Sturmian bounds for Be₂LiH₃¹³⁺ as a piece of the face-centred cubic lattice

Nuclei 1–6, of charges 4, 1, 1, 4, 3, 1, are fixed at (0,1,1), (1,1,0), (1,1,2), (2,1,1), (3,0,1) and (3,2,1), in units of 0.8/√2. An electron in ℝ³, at distances r₁, …, r₆ from them, has H = −½Δ − 4/r₁ − 1/r₂ − 1/r₃ − 4/r₄ − 3/r₅ − 1/r₆ in atomic units. We enclose its ground energy E.

Bounds are rounded outwards (lower ones down, upper ones up), and the ratios Mv/v up for E's lower bound and down for its upper one. Gaps and percentages of −E come from the printed bounds.

The point group Cs makes the sites within {2,3} equivalent. The table gives the distances Rᵢⱼ, the potential of the other charges Zⱼ, and ⟨H⟩ (rounded up) in each nucleus's own 1s orbital. Distances, overlaps and matrices are shown rounded, but used unrounded.
site | to 1 | to 2 | to 3 | to 4 | to 5 | to 6 | Σ Zⱼ/Rᵢⱼ | 1s energy
1 | 0 | 0.8 | 0.8 | 1.13 | 1.79 | 1.79 | 8.27 | −16.2
2 | 0.8 | 0 | 1.13 | 0.8 | 1.39 | 1.39 | 13.8 | −10.0
4 | 1.13 | 0.8 | 0.8 | 0 | 0.8 | 0.8 | 11.0 | −18.9
5 | 1.79 | 1.39 | 1.39 | 0.8 | 0 | 1.13 | 9.56 | −13.9
6 | 1.79 | 1.39 | 1.39 | 0.8 | 1.13 | 0 | 11.3 | −9.03
Site 4 gives E ≤ −18.9, and merging all 14 units of charge gives E ≥ −98.

In the inner product of −½Δ + k²/2, k/rᵢ = Σₙ Pᵢₙ/n, where Pᵢₙ projects on the n² Sturmians of shell n about site i (hydrogen orbitals, all with exponent k). So H ≥ −k²/2 exactly when K = Σ ZᵢPᵢₙ/n is at most k (Birman–Schwinger). Past shell N, replacing 1/n by 1/(N+1) raises K and gives a lower bound on E, while replacing it by 0 gives an upper bound. As Σₙ Pᵢₙ = 1, either leaves a finite matrix.

For N = 1, K ≤ 7 + ½Σ ZᵢPᵢ₁, and that sum's nonzero eigenvalues are those of Mᵢⱼ = S(Rᵢⱼ)Zⱼ, with the overlap S(R) = (1+kR)e^(−kR). For a positive v, the top one lies between the least and greatest (Mv)ᵢ/vᵢ (Collatz–Wielandt). At k = 9.1, S(0.8) = 0.0057 and the rest are under 0.0005. With v = 1 the greatest ratio is 4.036. So K ≤ 7 + 4.036/2 ≤ 9.1, and E ≥ −41.405.
For the upper bound, K ≥ Σ ZᵢPᵢ₁. At k = 4.3, S(0.8) = 0.142, S(1.13) = 0.045, S(1.39) = 0.018 and S(1.79) = 0.0040. Here are M, with its columns summed over equivalent sites, and a v:
M | 1 | 2,3 | 4 | 5 | 6 | v | Mv/v
1 | 4 | 0.285 | 0.181 | 0.012 | 0.004 | 3 | 4.404
2 | 0.569 | 1.045 | 0.569 | 0.054 | 0.018 | 1 | 5.708
4 | 0.181 | 0.285 | 4 | 0.427 | 0.142 | 5 | 4.336
5 | 0.016 | 0.036 | 0.569 | 3 | 0.045 | 2 | 4.465
6 | 0.016 | 0.036 | 0.569 | 0.136 | 1 | 0 | –
So K reaches 4.336 ≥ 4.3, and E ≤ −9.245.

More shells, with k tuned, give these bounds in interval arithmetic. Only functions invariant under Cs are needed, as the ground state is positive.
N | functions | tail 14/(N+1) | lower | upper | gap/(−E) | time
1 | 5 | 7 | −40.6 | −9.5 | 163% | 40 ms
2 | 21 | 14/3 | −27.1 | −11.9 | 80% | 30 ms
3 | 54 | 7/2 | −22.1 | −14.8 | 38% | 40 ms
4 | 110 | 14/5 | −20.4 | −17.0 | 18% | 60 ms
6 | 315 | 2 | −19.52 | −18.64 | 4.6% | 0.2 s
8 | 684 | 14/9 | −19.32 | −18.93 | 2.0% | 0.7 s
11 | 1650 | 7/6 | −19.24 | −19.06 | 0.94% | 4.2 s
From N = 6 to 11 the gap falls like N^−2.6. The upper bound passes site 4's −18.9 by N = 8. An uncertified Ritz calculation in 339 Gaussians gives −19.16.

A cut only misprices the weight beyond it. Here, uncertified, are the N = 11 trial state's weights ⟨Pᵢₙ⟩ in percent, the Gaussians' ⟨1/rᵢ⟩ = −∂E/∂Zᵢ, and the same derivative of the N = 2 lower bound.
site | n=1 | 2 | 3 | 4 | 5 | 6 | 7 | n>7 | ⟨1/rᵢ⟩ | at N=2
1 | 2.4 | 3.3 | 10.0 | 22.6 | 26.9 | 14.9 | 6.3 | 13.6 | 0.990 | 3.46
2 | 1.9 | 11.9 | 30.3 | 31.0 | 12.2 | 4.1 | 2.2 | 6.4 | 1.27 | 2.42
4 | 77.2 | 17.8 | 2.8 | 1.1 | 0.4 | 0.3 | 0.1 | 0.3 | 3.84 | 6.12
5 | 3.4 | 11.1 | 27.8 | 31.1 | 13.0 | 4.2 | 2.3 | 7.1 | 1.30 | 2.43
6 | 0.8 | 7.7 | 27.4 | 35.5 | 14.9 | 4.0 | 2.4 | 7.3 | 1.17 | 2.41
So ⟨−½Δ⟩ ≈ −19.16 + 4×0.990 + 2×1.27 + 4×3.84 + 3×1.30 + 1.17 ≈ 7.8. Cutting only some sites from 8 shells to 2 drops the lower bound from −19.32 to −22.21 for {1} (15% of −E), −20.63 for {5} (6.9%), −20.09 for {2,3} (4.0%), −19.87 for {4} (2.9%) and −19.72 for {6} (2.1%).

Changing the charge of {1}, at N = 8:
charge | E
1 | [−16.59, −16.33]
2 | [−17.47, −17.16]
3 | [−18.38, −18.02]
4 | [−19.32, −18.93]
5 | [−21.8, −20.3]
6 | [−27.6, −24.6]
E is concave in it, with slope −⟨1/r₁⟩. So the chords from 4 to 1 and 5 prove 0.78 ≤ ⟨1/r₁⟩ ≤ 2.87.